A local average in the two-species Widom–Rowlinson gas on the maple-leaf lattice

The infinite maple-leaf lattice has sites A to F in each cell (x,y). The bonds are A–B, A–C, A–D, A–E(0,−1), A–F(0,−1), B–C, B–D(−1,0), B–E(−1,0), B–F(0,−1), C–D, C–E(−1,0), C–F, D–E, D–F, E–F and their translates, where a bare letter means cell 0. Each site is empty (0, with n = 0) or holds a particle a or b (n = 1). cᵢⱼ is 1 for two particles of different species and otherwise 0. The Boltzmann weight has a factor (1 − cᵢⱼ) for each bond and (1/2)^nᵢ for each site. Bound ⟨nᵢ⟩ on site E, averaged over the lattice's symmetries, in any periodic Gibbs state.

Bounds are rounded outwards (lower ones down, upper ones up), and the gaps between them come from the printed numbers.

Averaging over lattice symmetries and permuting the species keeps a state Gibbs. In a Gibbs state any finite set of free sites has Boltzmann probabilities given its boundary (the Dobrushin–Lanford–Ruelle equations), but the boundary's distribution is unknown. So any quantity's average lies between its least and greatest conditional mean, and terms that average to zero by symmetry may be added to it first. The tables give these conditional means, with one boundary state for each distinct row of means, and in each ⟨X⟩ is the wanted average. Boundary states that break an exclusion, or leave the free sites no allowed state, cannot occur and are left out.

Let site 0 = A be free, with the boundary 1 = B, 2 = C, 3 = D, 4 = E(0,−1), 5 = F(0,−1). Take X = n₀, Y = (n₁ + n₂ + n₃ + n₄ + n₅)/5, V = n₀n₁ and W = (n₀n₂ + n₁n₂ + n₄n₅)/3. By symmetry ⟨X⟩ = ⟨Y⟩ and ⟨V⟩ = ⟨W⟩.
boundary | odds 0:a:b | X | Y | V | W | X − (5/9)(X − Y) + (1/3)(V − W) | X − (4/23)(X − Y) + (1/13)(V − W)
00000 | 2:1:1 | 1/2 | 0 | 0 | 0 | 2/9 | 0.413
0000a | 2:1:0 | 1/3 | 1/5 | 0 | 0 | 0.259 | 0.310
000aa | 2:1:0 | 1/3 | 2/5 | 0 | 1/3 | 0.259 | 0.319
00a0a | 2:1:0 | 1/3 | 2/5 | 0 | 0 | 0.370 | 0.345
00a0b | 1:0:0 | 0 | 2/5 | 0 | 0 | 2/9 | 0.070
00aaa | 2:1:0 | 1/3 | 3/5 | 0 | 1/3 | 0.370 | 0.354
00abb | 1:0:0 | 0 | 3/5 | 0 | 1/3 | 2/9 | 0.079
0a000 | 2:1:0 | 1/3 | 1/5 | 0 | 1/9 | 2/9 | 0.302
0a00a | 2:1:0 | 1/3 | 2/5 | 0 | 1/9 | 0.333 | 0.336
0a0aa | 2:1:0 | 1/3 | 3/5 | 0 | 4/9 | 0.333 | 0.346
0aa0a | 2:1:0 | 1/3 | 3/5 | 0 | 1/9 | 0.444 | 0.371
0aa0b | 1:0:0 | 0 | 3/5 | 0 | 0 | 0.333 | 0.104
0aaaa | 2:1:0 | 1/3 | 4/5 | 0 | 4/9 | 0.444 | 0.380
0aabb | 1:0:0 | 0 | 4/5 | 0 | 1/3 | 0.333 | 0.113
a0000 | 2:1:0 | 1/3 | 1/5 | 1/3 | 0 | 0.370 | 0.336
a000a | 2:1:0 | 1/3 | 2/5 | 1/3 | 0 | 0.481 | 0.371
a00aa | 2:1:0 | 1/3 | 3/5 | 1/3 | 1/3 | 0.481 | 0.380
a0a0a | 2:1:0 | 1/3 | 3/5 | 1/3 | 0 | 0.593 | 0.405
a0aaa | 2:1:0 | 1/3 | 4/5 | 1/3 | 1/3 | 0.593 | 0.414
aa000 | 2:1:0 | 1/3 | 2/5 | 1/3 | 4/9 | 0.333 | 0.336
aa00a | 2:1:0 | 1/3 | 3/5 | 1/3 | 4/9 | 0.444 | 0.371
aa0aa | 2:1:0 | 1/3 | 4/5 | 1/3 | 7/9 | 0.444 | 0.380
aaa0a | 2:1:0 | 1/3 | 4/5 | 1/3 | 4/9 | 0.556 | 0.406
aaaaa | 2:1:0 | 1/3 | 1 | 1/3 | 7/9 | 0.556 | 1117/2691
X − (5/9)(X − Y) + (1/3)(V − W) is least at 00000, 00a0b and two other rows, so ⟨X⟩ ≥ 2/9. X − (4/23)(X − Y) + (1/13)(V − W) is greatest at aaaaa, so ⟨X⟩ ≤ 1117/2691.

Let sites 0 = F(0,−1) and 1 = A be free, with the boundary 2 = B, 3 = C(0,−1), 4 = D(0,−1), 5 = E(0,−1), 6 = C, 7 = D. Take X = (n₀ + n₁)/2, Y = (n₂ + n₃ + n₄ + n₅ + n₆ + n₇)/6, V = n₀n₁ and W = (n₃n₄ + n₆n₇)/2. By symmetry ⟨X⟩ = ⟨Y⟩ and ⟨V⟩ = ⟨W⟩.
boundary | odds 00:0a:0b:a0:aa:b0:bb | X | Y | V | W | X − (13/21)(X − Y) + (13/43)(V − W) | X − (1/8)(X − Y) + (1/22)(V − W)
000000 | 4:2:2:2:1:2:1 | 3/7 | 0 | 1/7 | 0 | 0.206 | 235/616
00000a | 4:2:0:2:1:2:0 | 4/11 | 1/6 | 1/11 | 0 | 0.269 | 0.343
0000aa | 4:2:0:2:1:2:0 | 4/11 | 1/3 | 1/11 | 1/2 | 0.221 | 0.341
000a00 | 4:2:0:2:1:0:0 | 1/3 | 1/6 | 1/9 | 0 | 0.264 | 0.318
000a0a | 4:2:0:2:1:0:0 | 1/3 | 1/3 | 1/9 | 0 | 0.367 | 0.338
000a0b | 2:0:0:1:0:0:0 | 1/6 | 1/3 | 0 | 0 | 0.270 | 0.188
000aaa | 4:2:0:2:1:0:0 | 1/3 | 1/2 | 1/9 | 1/2 | 0.319 | 0.336
000abb | 2:0:0:1:0:0:0 | 1/6 | 1/2 | 0 | 1/2 | 0.222 | 0.186
00a00b | 2:0:1:1:0:0:0 | 1/4 | 1/3 | 0 | 0 | 0.302 | 0.260
00a0bb | 2:0:1:1:0:0:0 | 1/4 | 1/2 | 0 | 1/2 | 0.254 | 0.259
00aa0a | 4:2:0:2:1:0:0 | 1/3 | 1/2 | 1/9 | 0 | 0.470 | 0.359
00aa0b | 2:0:0:1:0:0:0 | 1/6 | 1/2 | 0 | 0 | 0.373 | 0.208
00aaaa | 4:2:0:2:1:0:0 | 1/3 | 2/3 | 1/9 | 1/2 | 0.422 | 0.357
00aabb | 2:0:0:1:0:0:0 | 1/6 | 2/3 | 0 | 1/2 | 0.325 | 0.206
0a0b0a | 1:0:0:0:0:0:0 | 0 | 1/2 | 0 | 0 | 0.310 | 0.063
0a0baa | 1:0:0:0:0:0:0 | 0 | 2/3 | 0 | 1/2 | 0.262 | 0.061
0aa0aa | 4:2:0:2:1:0:0 | 1/3 | 2/3 | 1/9 | 1 | 0.271 | 0.335
0aa0bb | 2:0:1:1:0:0:0 | 1/4 | 2/3 | 0 | 1 | 557/2709 | 0.257
0aaaaa | 4:2:0:2:1:0:0 | 1/3 | 5/6 | 1/9 | 1 | 0.374 | 0.355
0aaabb | 2:0:0:1:0:0:0 | 1/6 | 5/6 | 0 | 1 | 0.277 | 0.205
a00b00 | 1:0:0:0:0:0:0 | 0 | 1/3 | 0 | 0 | 0.206 | 0.042
a0aa0a | 4:2:0:2:1:0:0 | 1/3 | 2/3 | 1/9 | 0 | 0.573 | 0.380
a0aa0b | 2:0:0:1:0:0:0 | 1/6 | 2/3 | 0 | 0 | 0.476 | 0.229
a0aaaa | 4:2:0:2:1:0:0 | 1/3 | 5/6 | 1/9 | 1/2 | 0.525 | 0.378
a0bb0a | 1:0:0:0:0:0:0 | 0 | 2/3 | 0 | 0 | 0.413 | 0.083
a0bbaa | 1:0:0:0:0:0:0 | 0 | 5/6 | 0 | 1/2 | 0.365 | 0.081
aaaa0b | 2:0:0:1:0:0:0 | 1/6 | 5/6 | 0 | 1/2 | 0.428 | 0.227
aaaaaa | 4:2:0:2:1:0:0 | 1/3 | 1 | 1/9 | 1 | 0.477 | 0.376
abbbaa | 1:0:0:0:0:0:0 | 0 | 1 | 0 | 1 | 0.317 | 0.080
X − (13/21)(X − Y) + (13/43)(V − W) is least at 0aa0bb, so ⟨X⟩ ≥ 557/2709. X − (1/8)(X − Y) + (1/22)(V − W) is greatest at 000000, so ⟨X⟩ ≤ 235/616.

Using every such identity gives a linear program for the boundary states' probabilities. Each row below adds one set of free sites, which replaces any that it contains. Gaps are relative to |⟨nᵢ⟩|, which is 0.312 at the last row's midpoint.
region added | unknowns | ⟨nᵢ⟩ ≥ | ⟨nᵢ⟩ ≤ | gap | time
each single site | 50 | 0.222 | 0.392 | 54% | 0.01 s
F(0,−1), A | 81 | 0.254 | 0.357 | 33% | <0.01 s
A, B | 225 | 0.271 | 0.351 | 26% | 0.05 s
A, D | 514 | 0.279 | 0.349 | 22% | 0.3 s
A, B, C | 430 | 0.279 | 0.349 | 22% | 0.2 s
E(−1,0), A, B | 766 | 0.291 | 0.333 | 13% | 1 s
A, B, C, D | 417 | 0.293 | 0.333 | 13% | 0.3 s
D(−1,0), E(−1,0), A, B, C | 1,005 | 0.298 | 0.326 | 9.0% | 5 s

In row 7, the range is [0.000, 0.429] from one region and its own symmetries alone, [0.274, 0.352] with identities between single sites and [0.290, 0.335] with those between pairs. With the weight (1/2)^(nᵢ) changed to w^(nᵢ), row 7 gives [0.189, 0.196] at w = 1/5, [0.245, 0.264] at w = 1/3, [0.329, 0.392] at w = 2/3 and [0.353, 0.433] at w = 4/5.